Eight impenetrable particles of unequal masses

Point particles of masses 1, 1, 1, 4, 1, 4, 1 and 4 keep that order in a hard box of length 1. H = −Σ(1/mᵢ)∂ᵢ², and ψ vanishes at every contact, so this is a billiard in an 8-simplex. Bound its ground energy E, in units of π².

Bounds are rounded outwards (lower ones down, upper ones up). Percentages come from the printed bounds.

Equal masses m are free fermions with E = 204/m, and adding mass lowers E, so 51 ≤ E ≤ 204.

Let s₀, …, s₈ be the gaps. Their product φ is positive, and its local energy Hφ/φ, whose minimum is a lower bound (Barta), is 2/(s₀s₁) + 2/(s₁s₂) + 2/(s₂s₃) + 1/(2s₃s₄) + 2/(s₄s₅) + 1/(2s₅s₆) + 2/(s₆s₇) + 1/(2s₇s₈). Apply AM–GM with the weights (8, 5, 7, 2, 8, 2, 7, 4)/43. The resulting monomial is least at s = (8, 13, 12, 9, 10, 10, 9, 11, 4)/86, so π²E ≥ 8×43³/(4⁴·5⁵·7¹⁴·8²⁸·9¹⁸·10²⁰·11¹¹·12¹²·13¹³·16⁴)^(1/43), or E ≥ 84.68.

Dropping the kinetic energy of every (k + 1)-th particle turns it into a wall that may stand anywhere. A block between walls costs e/length², and by Hölder the blocks together cost at least (Σ∛e)³. Unequal blocks are triangles and tetrahedra, certified by finite elements. Their e and all cube roots are rounded down.

k | frozen particles | blocks' masses and e | cost
1 | 1, 3, 5, 7 | (1) 1; (4) 1/4; (4) 1/4; (4) 1/4 | (1 + 0.629 + 0.629 + 0.629)³ ≥ 24.06
1 | 2, 4, 6, 8 | (1) 1; (1) 1; (1) 1; (1) 1 | (1 + 1 + 1 + 1)³ ≥ 64.00
2 | 1, 4, 7 | (1, 1) 5; (1, 4) 2.812; (4) 1/4 | (1.709 + 1.411 + 0.629)³ ≥ 52.69
2 | 2, 5, 8 | (1) 1; (1, 4) 2.812; (4, 1) 2.812 | (1 + 1.411 + 1.411)³ ≥ 55.83
2 | 3, 6 | (1, 1) 5; (4, 1) 2.812; (1, 4) 2.812 | (1.709 + 1.411 + 1.411)³ ≥ 93.02
3 | 1, 5 | (1, 1, 4) 9.474; (4, 1, 4) 6.027 | (2.115 + 1.819)³ ≥ 60.88
3 | 2, 6 | (1) 1; (1, 4, 1) 10.34; (1, 4) 2.812 | (1 + 2.178 + 1.411)³ ≥ 96.63
3 | 3, 7 | (1, 1) 5; (4, 1, 4) 6.027; (4) 1/4 | (1.709 + 1.819 + 0.629)³ ≥ 71.83
3 | 4, 8 | (1, 1, 1) 14; (1, 4, 1) 10.34 | (2.410 + 2.178)³ ≥ 96.57

Each particle moves in k of its k + 1 rows, so E ≥ 24.06 + 64.00 ≥ 88.06, E ≥ (52.69 + 55.83 + 93.02)/2 ≥ 100.7 and E ≥ (60.88 + 96.63 + 71.83 + 96.57)/3 ≥ 108.6. From above, try Πsᵃ, with a power a for each gap.

gap | adjacent Σ1/m | a | Σ(1/m)/(2a − 1) | mean s
s₀ | 1 | 3/2 | 1/2 | 4/36 = 0.111
s₁ | 1 + 1 = 2 | 7/4 | 4/5 | 4.5/36 = 0.125
s₂ | 1 + 1 = 2 | 7/4 | 4/5 | 4.5/36 = 0.125
s₃ | 1 + 1/4 = 5/4 | 3/2 | 5/8 | 4/36 = 0.111
s₄ | 1/4 + 1 = 5/4 | 3/2 | 5/8 | 4/36 = 0.111
s₅ | 1 + 1/4 = 5/4 | 3/2 | 5/8 | 4/36 = 0.111
s₆ | 1/4 + 1 = 5/4 | 3/2 | 5/8 | 4/36 = 0.111
s₇ | 1 + 1/4 = 5/4 | 3/2 | 5/8 | 4/36 = 0.111
s₈ | 1/4 | 1 | 1/4 | 3/36 = 0.083

With Σ(2a + 1) = 36 and the fourth column's sum, Dirichlet's integral gives π²E ≤ 35×34×(219/40)/4. A polynomial factor improves on it:

degree | terms | E ≤ | excess over 108.6 | time
0 | 1 | 165.1 | 52% | 6 ms
1 | 9 | 162.6 | 50% | 7 ms
2 | 45 | 150.3 | 38% | 10 ms
3 | 165 | 146.7 | 35% | 60 ms

So 108.6 ≤ E ≤ 146.7, where the lower bound is that of k = 3. The last trial state has the mean gaps (0.105, 0.133, 0.133, 0.114, 0.112, 0.112, 0.111, 0.111, 0.069).